Building the Kantorovich potential of four electrons on 8 sites of a triangular lattice

A finite lattice model has four electrons, at most one per site. Along two unit vectors at 60°, the sites are A (2,0), B (2,1), C (1,2), D (2,2), E (0,3), F (1,3), G (2,3), H (0,4):

   A
    B
   C D
  E F G
   H

The Coulomb pair energy 100/r is rounded to w = 100, 58, 50, 38, 33, 29 at squared distances r² = 1, 3, 4, 7, 9, 12. The mean occupations are ρ = A 0.65, B 0.3, C 0.55, D 0.2, E 0.65, F 0.8, G 0.55, H 0.3. A plan is a mixture of configurations (lists of occupied sites) with these means, and V is the least mean repulsion of any plan. No quantum state with these occupations has less.

The pair energies are
    B   C   D   E   F   G   H
A 100  58  50  38  38  33  29
B     100 100  50  58  50  38
C         100 100 100  58  58
D              58 100 100  50
E                 100  50 100
F                     100 100
G                          58

Given any potential u on the sites, call a configuration's repulsion minus its sum of u its net energy. If c is the lowest of the 70 net energies, averaging gives V ≥ c + Σ u_i ρ_i. Start from the Hartree potential Σ_{j≠i} w_ij ρ_j, rounded: u = A 154, B 258, C 282, D 305, E 244, F 267, G 218, H 249. The lowest is BDEH, with c = 396 − 258 − 305 − 244 − 249 = −660, so V ≥ −660 + 960.4 = 300.4.

If every lowest configuration has at most k electrons in a set S, but ρ(S) > k, raising u on S by δ gains δ(ρ(S) − k), until a fuller configuration ties. Each step scans many sets for an S with a large gain. It lists the configurations that are lowest, then one that ties with them soonest and its present net energy.
1. S = AEFG has ρ = 2.65 but gets 1 from BDEH. ADEH has 2 there, at 325 − 154 − 305 − 244 − 249 = −627, so δ = 33. Now u = (187, 258, 282, 305, 277, 300, 251, 249), c = −693, V ≥ 354.85.
2. S = CEFH has ρ = 2.3 but gets 2 from ADEH, BDEH. CDEH has 3 there, at 466 − 282 − 305 − 277 − 249 = −647, so δ = 46. Now u = (187, 258, 328, 305, 323, 346, 251, 295), c = −785, V ≥ 368.65.
3. S = CFG has ρ = 1.9 but gets at most 1 from ADEH, BDEH, CDEH. ACFH has 2 there, at 383 − 187 − 328 − 346 − 295 = −773, so δ = 12. Now u = (187, 258, 340, 305, 323, 358, 263, 295), c = −797, V ≥ 379.45.
4. S = ACEFG has ρ = 3.2 but gets at most 3 from ACFH, BCFH, CDEH, CEGH. ACEG has 4 there, at 337 − 187 − 340 − 323 − 263 = −776, so δ = 21. Now u = (208, 258, 361, 305, 344, 379, 284, 295), c = −860, V ≥ 383.65.
5. S = D has ρ = 0.2 but gets none from ACEG, ACFH, CEFG, CEGH. ADEF has 1 there, at 384 − 208 − 305 − 344 − 379 = −852, so δ = 8. Now u = (208, 258, 361, 313, 344, 379, 284, 295), c = −860, V ≥ 385.25.
6. S = B has ρ = 0.3 but gets none from ACEG, ACFH, ADEF, CEFG, CEGH. BEFG has 1 there, at 408 − 258 − 344 − 379 − 284 = −857, so δ = 3. Now u = (208, 261, 361, 313, 344, 379, 284, 295), c = −860, V ≥ 386.15.
7. S = ABCDFG has ρ = 3.05 but gets at most 3 from ACEG, ACFH, ADEF, BEFG, CEFG, CEGH. ACFG has 4 there, at 387 − 208 − 361 − 379 − 284 = −845, so δ = 15. Now u = (223, 276, 376, 328, 344, 394, 299, 295), c = −905, V ≥ 386.9.
8. S = BCD has ρ = 1.05 but gets 1 from ACEG, ACFG, ACFH, ADEF, BEFG, CEFG. BCEG has 2 there, at 408 − 276 − 376 − 344 − 299 = −887, so δ = 18. Now u = (223, 294, 394, 346, 344, 394, 299, 295), c = −923, V ≥ 387.8.
9. S = DGH has ρ = 1.05 but gets 1 from ACEG, ACFG, ACFH, ADEF, BCEG, BCFH, BEFG, CEFG. CDFH has 2 there, at 508 − 394 − 346 − 394 − 295 = −921, so δ = 2. Now u = (223, 294, 394, 348, 344, 394, 301, 297), c = −925, V ≥ 387.9.

The lowest configurations can now be mixed into ρ, and such a plan attains the bound:
probability | configuration | repulsion | sum of u
0.3 | BEFG | 50 + 58 + 50 + 100 + 50 + 100 = 408 | 1333
0.25 | ACFH | 58 + 38 + 29 + 100 + 58 + 100 = 383 | 1308
0.2 | ACEG | 58 + 38 + 33 + 100 + 58 + 50 = 337 | 1262
0.15 | ADEF | 50 + 38 + 38 + 58 + 100 + 100 = 384 | 1309
0.05 | ACFG | 58 + 38 + 33 + 100 + 58 + 100 = 387 | 1312
0.05 | CDFH | 100 + 100 + 58 + 100 + 50 + 100 = 508 | 1433
Hence V = 0.3·408 + 0.25·383 + 0.2·337 + 0.15·384 + 0.05·387 + 0.05·508 = 387.9, which is 92.29 below the mean field, Σ_{i<j} w_ij ρ_i ρ_j ≈ 480.19. Relative to that 92.29, the gap was 95% initially, 21% after step 2, 2.9% after step 5, 1.1% after step 7 and 0.11% after step 8.

A state with this density exceeds V by its mean net energy above c. The next configurations are BCGH (1 above), CDEF (3 above), ACEF (4 above), ACGH (4 above), CDEG (4 above) and BCEF (7 above). So any state with this density, quantum or classical, whose repulsion is at most 388 has at least 90% of its probability on the nine lowest ones.